Temple's inequality for a particle on the 4-sphere

(a) A particle on the unit 4-sphere has H = −∇² + V with V = 10 cos²θ − 10 cos⁴θ (ħ²/2m = 1), where θ is the angle from a pole. E₀ is its lowest energy. Enclose E₀ from the mean and variance of H in simple states, with a proved bound on the next level.
(b) As in (a), with V = 16 cos²θ − 10 cos⁴θ.

Bounds are rounded outwards (lower ones down, upper ones up), and energy variances are rounded up. Gaps and percentages come from the rounded numbers as printed.

(a) The ground state has no node, so work among functions of θ alone. Here ∇²ψ = ψ″ + 3ψ′ cot θ, with weight sin³θ. With c = cos θ ∈ [−1, 1], V = 10c² − 10c⁴.

Let E₁ be the next level in this sector. Without V, level n is n(n + 3). Since
  V = 10c² − 10c⁴ = 10c²(1 − c²) ≥ 0
min–max gives E₁ ≥ 4.

If E₁ ≥ ρ, then (H − E₀)(H − ρ) ≥ 0, so a state of mean energy η < ρ and variance σ² gives Temple's bounds η − σ²/(ρ − η) ≤ E₀ ≤ η. Take ρ = 4.

For ψ = 1 − c²/6, (H − 1)ψ = 5c⁶/3 − 35c⁴/3 + 17c²/2 − 2/3. Averaging over the normalized measure, ⟨cⁿ⁺²⟩/⟨cⁿ⟩ = (n + 1)/(n + 5) and odd moments vanish, so ⟨c²⟩ = 1/5, ⟨c⁴⟩ = 3/35, ⟨c⁶⟩ = 1/21, ⟨c⁸⟩ = 1/33, ⟨c¹⁰⟩ = 3/143 and ⟨c¹²⟩ = 1/65. Then
  ‖ψ‖² = ⟨c⁴/36 − c²/3 + 1⟩ = 1/420 − 1/15 + 1 = 131/140
  (ψ, (H − 1)ψ) = ⟨−5c⁸/18 + 65c⁶/18 − 157c⁴/12 + 155c²/18 − 2/3⟩ = −5/594 + 65/378 − 157/140 + 31/18 − 2/3 = 4061/41580
  ‖(H − 1)ψ‖² = ⟨25c¹²/9 − 350c¹⁰/9 + 1480c⁸/9 − 1805c⁶/9 + 3161c⁴/36 − 34c²/3 + 4/9⟩ = 5/117 − 350/429 + 1480/297 − 1805/189 + 3161/420 − 34/15 + 4/9 = 3121/8580
so η = 1 + (4061/41580)/(131/140) = 328/297 and σ² = (3121/8580)/(131/140) − (31/297)² < 0.378. Thus E₀ ≥ 328/297 − 0.378/(4 − 328/297) > 0.973.

So 0.973 ≤ E₀ ≤ 1.105, a gap of 12% of the zero-point energy. Numerically (uncertified) E₀ ≈ 1.0842. On the same scale the lower bound misses it by 10%, and the upper by 1.9%. With the numerical E₁ ≈ 5.892 for ρ, this state would give about 1.0254 (uncertified).

(b) With c = cos θ ∈ [−1, 1], V = 16c² − 10c⁴.

Without V, level n is n(n + 3). Since
  V = 16c² − 10c⁴ = c²(16 − 10c²) ≥ 0
min–max gives E₁ ≥ 4.

Take ρ = 4.

For ψ = 1 − c²/2, (H − 2)ψ = 5c⁶ − 18c⁴ + 12c² − 1. Averaging over the normalized measure, ⟨cⁿ⁺²⟩/⟨cⁿ⟩ = (n + 1)/(n + 5) and odd moments vanish, so ⟨c²⟩ = 1/5, ⟨c⁴⟩ = 3/35, ⟨c⁶⟩ = 1/21, ⟨c⁸⟩ = 1/33, ⟨c¹⁰⟩ = 3/143 and ⟨c¹²⟩ = 1/65. Then
  ‖ψ‖² = ⟨c⁴/4 − c² + 1⟩ = 3/140 − 1/5 + 1 = 23/28
  (ψ, (H − 2)ψ) = ⟨−5c⁸/2 + 14c⁶ − 24c⁴ + 25c²/2 − 1⟩ = −5/66 + 2/3 − 72/35 + 5/2 − 1 = 13/385
  ‖(H − 2)ψ‖² = ⟨25c¹² − 180c¹⁰ + 444c⁸ − 442c⁶ + 180c⁴ − 24c² + 1⟩ = 5/13 − 540/143 + 148/11 − 442/21 + 108/7 − 24/5 + 1 = 9668/15015
so η = 2 + (13/385)/(23/28) = 2582/1265 and σ² = (9668/15015)/(23/28) − (52/1265)² < 0.783. Thus E₀ ≥ 2582/1265 − 0.783/(4 − 2582/1265) > 1.641.

So 1.641 ≤ E₀ ≤ 2.042, a gap of 20% of the zero-point energy. Numerically (uncertified) E₀ ≈ 1.9981. On the same scale the lower bound misses it by 18%, and the upper by 2.2%. With the numerical E₁ ≈ 8.275 for ρ, this state would give about 1.9155 (uncertified).